The kinetic energy of trans-nitrous acid from energy bounds alone

trans-Nitrous acid, HONO, is a chain H–O–N–O′ with dihedral angle τ (0° is cis), with z pointing from O to N and H in the yz plane on the +y side. It has O–H = 0.97 Å, O–N = 1.40 Å, O′–N = 1.17 Å, ∠HON = 103°, ∠O′NO = 111° and τ = 180°. Ĥ is the Coulomb Hamiltonian of 18 electrons (6 more are frozen) in 11 orbitals: 4a′² 5a′² 6a′² 7a′² 8a′² 1a″² 9a′² 2a″² 10a′² of Hartree–Fock (RHF) in cc-pVDZ, and the lowest 2 of the 4 virtual combinations closest to the STO-3G space. Its rounded integrals define a finite-basis problem, not the continuum one. Energies are in mEh, with totals counted from E(RHF) = −204.658 Eh. The Fock levels are 4a′ −1608 (46% on O′), 5a′ −1405 (60% on O), 6a′ −941 (37% on O′), 7a′ −784, 8a′ −725 (45% on O′), 1a″ −681 (40% on N), 9a′ −615 (47% on O), 2a″ −519 (67% on O), 10a′ −451 (46% on O′), 3a″ 158 (57% on N) and 11a′ 431 (50% on N). Percentages are uncertified weights of orbitals on atoms and, below, of vectors in excitations i → a of the RHF determinant (only the largest are listed).

ψ is the lowest of 642 ¹A′ states (in Cs), and A is the kinetic energy, ½Σp² over the 18 active electrons (in Eh). Operators are projected on these states. Enclose ⟨A⟩ in ψ from the concavity of the lowest energy of Ĥ + λA, using a sharp floor under the second level and these trial states, found anew at each λ in fixed orbitals: Ritz vectors in the Hartree–Fock determinant's Krylov spaces. Bounds are rounded outwards. Widths are taken from the printed bounds; other table entries, intermediate steps and diagnostics use unrounded values.

As exceptions, the worked example's bounds on ⟨A⟩, its δ, each λ* and ratios quoted in the text come from the printed numbers. The Ritz bound U is rounded up, and Temple's L down.

Shell by shell, RHF gives 2×2.639 (4a′) + 2×2.771 (5a′) + 2×2.731 (6a′) + 2×1.946 (7a′) + 2×2.415 (8a′) + 2×1.857 (1a″) + 2×2.387 (9a′) + 2×2.382 (2a″) + 2×2.564 (10a′) ≈ 43.38. A's spectrum lies between A₋ = 42.09 and A₊ = 51.08. With ψ as a trial state, the lowest ¹A′ level of Ĥ + λ(A − 43.4) obeys E₀(λ) ≤ E₀(0) + λ(⟨A⟩ − 43.4). So ⟨A⟩ is enclosed by a Ritz bound U ≥ E₀(0) and Temple's L = E − σ²/(β − E) ≤ E₀(±λ), where E and σ are a trial state's mean energy and spread. β is the second level (at λ = 0, 63% 2a″ → 3a″) rounded down, and is proved by an untimed Cholesky factorization after lifting the lowest state. λ is in mEh per Eh.

Krylov 6 (6 functions) has U = −92.34. At λ = 20, L = −90.512 − 19.354²/(239 + 90.512) ≈ −91.65, so ⟨A⟩ ≥ 43.4 + (−91.65 + 92.34)/20 ≈ 43.43. At λ = −20, L = −95.899 − 20.368²/(183 + 95.899) ≈ −97.39, so ⟨A⟩ ≤ 43.4 + (−92.34 + 97.39)/20 ≈ 43.66.
λ | E | σ | β | L | ⟨A⟩
−100 | −130.66 | 26.0 | 44 | −134.54 | ≤ 43.83
−50 | −104.79 | 21.6 | 135 | −106.75 | ≤ 43.69
−20 | −95.90 | 20.4 | 183 | −97.39 | ≤ 43.66
−10 | −93.90 | 20.1 | 198 | −95.28 | ≤ 43.70
−5 | −93.07 | 19.9 | 205 | −94.41 | ≤ 43.82
0 | −92.35 | 19.8 | 212 | −93.64 | –
5 | −91.73 | 19.7 | 219 | −92.98 | ≥ 43.27
10 | −91.22 | 19.6 | 226 | −92.44 | ≥ 43.39
20 | −90.51 | 19.4 | 239 | −91.65 | ≥ 43.43
50 | −90.69 | 18.8 | 277 | −91.66 | ≥ 43.41
100 | −97.81 | 18.2 | 331 | −98.59 | ≥ 43.33

Summed over excited states, the uncertified curvature −E₀″(0) is χ = 2×0.512²/898 (16% 6a′ → 11a′) + 2×0.425²/1276 (8.9% 6a′ 2a″ → 3a″ 11a′) + 2×0.391²/1414 (8.7% 5a′ → 11a′) + 2×0.413²/1430 (14% 5a′ → 11a′) + … ≈ 0.00432. If the uncertainty δ = U − L(0) = 1.30 and χ stayed constant, ±λ would give a width of 2δ/λ + χλ, which is least, 0.21, at λ* = √(2.60/0.00432) ≈ 25. Of the actual 0.23, rounding aside, about 41% comes from the errors of L, 40% from curvature and the rest from the error of U. Upper bounds E cannot replace L: doing so at λ = ±0.5 would claim [43.5324, 43.5345], and miss the true 43.5361.

For each trial space, trying round λ in a range set by λ*, the excitation gap and A's spread, and with the width in units of 0.156, the distance from RHF's 43.380 to the uncertified true 43.536:
trial | dimension | ms each | δ | λ* | best λ tried | lower | upper | width
RHF | 1 | <0.1 | 610 | 530 | 200, −50 | A₋ | A₊ | 58
Krylov 2 | 2 | 0.6 | 99 | 210 | 200, −50 | 42.8 | 46.8 | 26
Krylov 4 | 4 | 1 | 8.9 | 64 | ±50 | 43.29 | 43.93 | 4.1
Krylov 6 | 6 | 1 | 1.3 | 25 | ±20 | 43.43 | 43.66 | 1.5
Krylov 8 | 8 | 2 | 0.37 | 13 | ±10 | 43.48 | 43.60 | 0.77
Krylov 12 | 12 | 3 | 0.010 | 2.2 | ±2 | 43.526 | 43.546 | 0.13
Krylov 16 | 16 | 4 | 0.00015 | 0.26 | ±0.2 | 43.5349 | 43.5374 | 0.016

From Krylov 6 to Krylov 16, δ shrinks 8700-fold and the width 92-fold. The RHF value, 43.38026, is first excluded by Krylov 6, and Krylov 16 proves that correlation in this space raises ⟨A⟩ by 0.1546 to 0.1572 Eh. Of the uncertified shift, 0.156, changes of occupation (chiefly 1a″ −0.047, 2a″ −0.048, 10a′ −0.031, 3a″ +0.103 and 11a′ +0.053) supply 0.188. The other −0.032 is off-diagonal, A_pq times the density matrix, with its largest terms from 1a″–3a″ (2×0.430×(−0.0572) ≈ −0.049), 10a′–11a′ (2×0.151×0.0470 ≈ 0.014) and 9a′–11a′ (2×0.255×(−0.0233) ≈ −0.012).

Varying O′–N, with new orbitals but λ kept near its best value above, Krylov 16 gives:
O′–N | RHF value | β − U | δ | λ | lower | upper
1.00 Å | 44.63 | 355 | 4.5×10⁻⁵ | ±0.2 | 44.7552 | 44.7565
1.17 Å | 43.38 | 305 | 0.00015 | ±0.2 | 43.5349 | 43.5374
1.40 Å | 42.62 | 261 | 0.00095 | ±0.5 | 42.8010 | 42.8076
1.60 Å | 42.49 | 190 | 0.018 | ±1 | 42.787 | 42.830
1.90 Å | 42.69 | 111 | 0.98 | ±1 | 42.4 | 44.4

So ⟨A⟩ falls at each step up to 1.40 Å.